Temple and Schur bounds for Mn₂Cr₂ as a triangle with a dangling site

Sites 1, 2 are Mn²⁺ (s = 5/2); sites 3, 4 are Cr³⁺ (s = 3/2). H = Σ J Sᵢ·Sⱼ over 4 bonds (model values, cm⁻¹):
J = 12 on 1–3
J = 10 on 2–3
J = 8 on 3–4
J = 3 on 1–2
Bound E(S), the lowest energy of total spin S, and find the ground state's spin.

Bounds are rounded outwards (lower ones down, upper ones up), and the squared elements w and the terms of Schur's sum are rounded up. Errors and differences come from the printed numbers.

With S(…) summing spins, H is H₀ = 3 S₁·S₂ + 10 S(1,2,4)·S₃ plus V = 2 S₁·S₃ − 2 S₃·S₄. If S(1,2) and S(1,2,4) have spins a and b, H₀ has Kambe's levels ε = 1.5 a(a+1) − 5 b(b+1) + 5 S(S+1) − 45. Piece by piece,
  2 S₁·S₃ ≥ −2×(3/2)×(5/2 + 1) = −10.5
  −2 S₃·S₄ ≥ −2×(3/2)×(3/2) = −4.5
So V ≥ −10.5 − 4.5 = −15.

By Weyl, a sector's nth level is at least its nth ε − 15; ρ is this bound for n = 2. Its first Kambe state has ⟨H⟩ = η ≥ E, where each bond of V adds J × projection factors × the dot product of the groups it joins. V's squared elements w to other states follow from 6j symbols, and only nonzero ones are listed. Temple gives E ≥ η − Σw/(ρ − η) if η < ρ. The Schur complement gives E ≥ L if L < ρ and Σ w/(ε − 15 − L) ≤ η − L.

S = 5, 10 multiplets: (a, b) = (5, 13/2) at ε = −93.75, (4, 11/2) at −43.75, (5, 11/2) at −28.75, (3, 9/2) at −0.75, …
  η = −93.75 + 2×(5/13)×(−45/4) − 2×(3/13)×(−45/4) = −5055/52, between −97.21154 and −97.21153, and ρ = −58.75.
  To (4, 11/2) at −43.75: w = 2²×175/104 < 6.7308
  To (5, 11/2) at −28.75: w = (2 + 2×2)²×525/1352 < 13.98
  Temple: E ≥ −97.21154 − 20.7108/38.46153 ≥ −97.751.
  Schur: L = −97.644 works, as 6.7308/38.894 + 13.98/53.894 ≤ 0.17306 + 0.2594 = 0.43246 ≤ 0.43246.

S = 4, 13 multiplets: (a, b) = (4, 11/2) at ε = −93.75, (5, 11/2) at −78.75, (3, 9/2) at −50.75, (4, 9/2) at −38.75, …
  η = −93.75 + 2×(4/11)×(−39/4) − 2×(3/11)×(−39/4) = −4203/44, between −95.5228 and −95.5227, and ρ = −93.75.
  To (5, 11/2) at −78.75: w = 2²×351/1936 < 0.7253
  To (3, 9/2) at −50.75: w = 2²×32/11 < 11.64
  To (4, 9/2) at −38.75: w = (2 + 2×2)²×216/605 < 12.86
  To (5, 9/2) at −23.75: w = 2²×1/605 < 0.006612
  Temple: E ≥ −95.5228 − 25.231912/1.7727 ≥ −109.757, worse than Weyl's −108.75.
  Schur: L = −96.47 works, as 0.7253/2.72 + 11.64/30.72 + 12.86/42.72 + 0.006612/57.72 ≤ 0.2667 + 0.379 + 0.3011 + 0.0002 = 0.947 ≤ 0.9472.

S = 3, 15 multiplets: (a, b) = (3, 9/2) at ε = −90.75, (4, 9/2) at −78.75, (5, 9/2) at −63.75, (2, 7/2) at −54.75, …
  η = −90.75 + 2×(1/3)×(−33/4) − 2×(1/3)×(−33/4) = −90.75, and ρ = −93.75.
  To (4, 9/2) at −78.75: w = 2²×55/108 < 2.0371
  To (2, 7/2) at −54.75: w = 2²×405/112 < 14.465
  To (3, 7/2) at −45.75: w = (2 + 2×2)²×5/16 = 11.25
  To (4, 7/2) at −33.75: w = 2²×5/756 < 0.026456
  Temple fails, as η ≥ ρ.
  Schur: L = −94.476 works, as 2.0371/0.726 + 14.465/24.726 + 11.25/33.726 + 0.026456/45.726 ≤ 2.80593 + 0.58502 + 0.33358 + 0.00058 = 3.72511 ≤ 3.726.

S = 2, 14 multiplets: (a, b) = (2, 7/2) at ε = −84.75, (3, 7/2) at −75.75, (4, 7/2) at −63.75, (1, 5/2) at −55.75, …
  η = −84.75 + 2×(2/7)×(−27/4) − 2×(3/7)×(−27/4) = −2319/28, between −82.8215 and −82.8214, and ρ = −90.75.
  To (3, 7/2) at −75.75: w = 2²×6561/5488 < 4.783
  To (1, 5/2) at −55.75: w = 2²×128/35 < 14.63
  To (2, 5/2) at −49.75: w = (2 + 2×2)²×12/49 < 8.817
  To (3, 5/2) at −40.75: w = 2²×81/3430 < 0.09447
  Temple fails, as η ≥ ρ.
  Schur: L = −91.386 works, as 4.783/0.636 + 14.63/20.636 + 8.817/26.636 + 0.09447/35.636 ≤ 7.5205 + 0.709 + 0.3311 + 0.0027 = 8.5633 ≤ 8.5645.

Diagonalization certifies −97.55120 ≤ E(5) ≤ −97.55119. Errors from that upper end, relative to η − E ≈ −97.21153 + 97.55119 = 0.33966, with Schur and Ritz keeping the lowest Kambe states exactly:
  Weyl: ≥ −108.75 (3297%)
  Temple: ≥ −97.751 (59%)
  1 state: ≥ −97.644 (27%), ≤ −97.21153 (100%)
  2 states: ≥ −97.597 (13%), ≤ −97.339 (62%)
  3 states: ≥ −97.55163 (0.13%), ≤ −97.5483 (0.85%)
  5 states: ≥ −97.55132 (0.038%), ≤ −97.55033 (0.25%)
  9 states: ≥ −97.55120 (<0.01%), ≤ −97.55119 (<0.01%)
With the true second level, about −45.298, in place of ρ, Temple's formula would give −97.21153 − 20.7108/51.91353 ≈ −97.610, an error of 17%.

For other spins Weyl gives E(1) ≥ −90.75 from (1, 5/2), E(0) ≥ −78.75 from (0, 3/2), E(6) ≥ −48.75 from (5, 13/2), and no less for the rest. So S = 5 is lowest, by between −96.47 + 97.55119 = 1.08119 and −95.5227 + 97.5512 = 2.0285 cm⁻¹.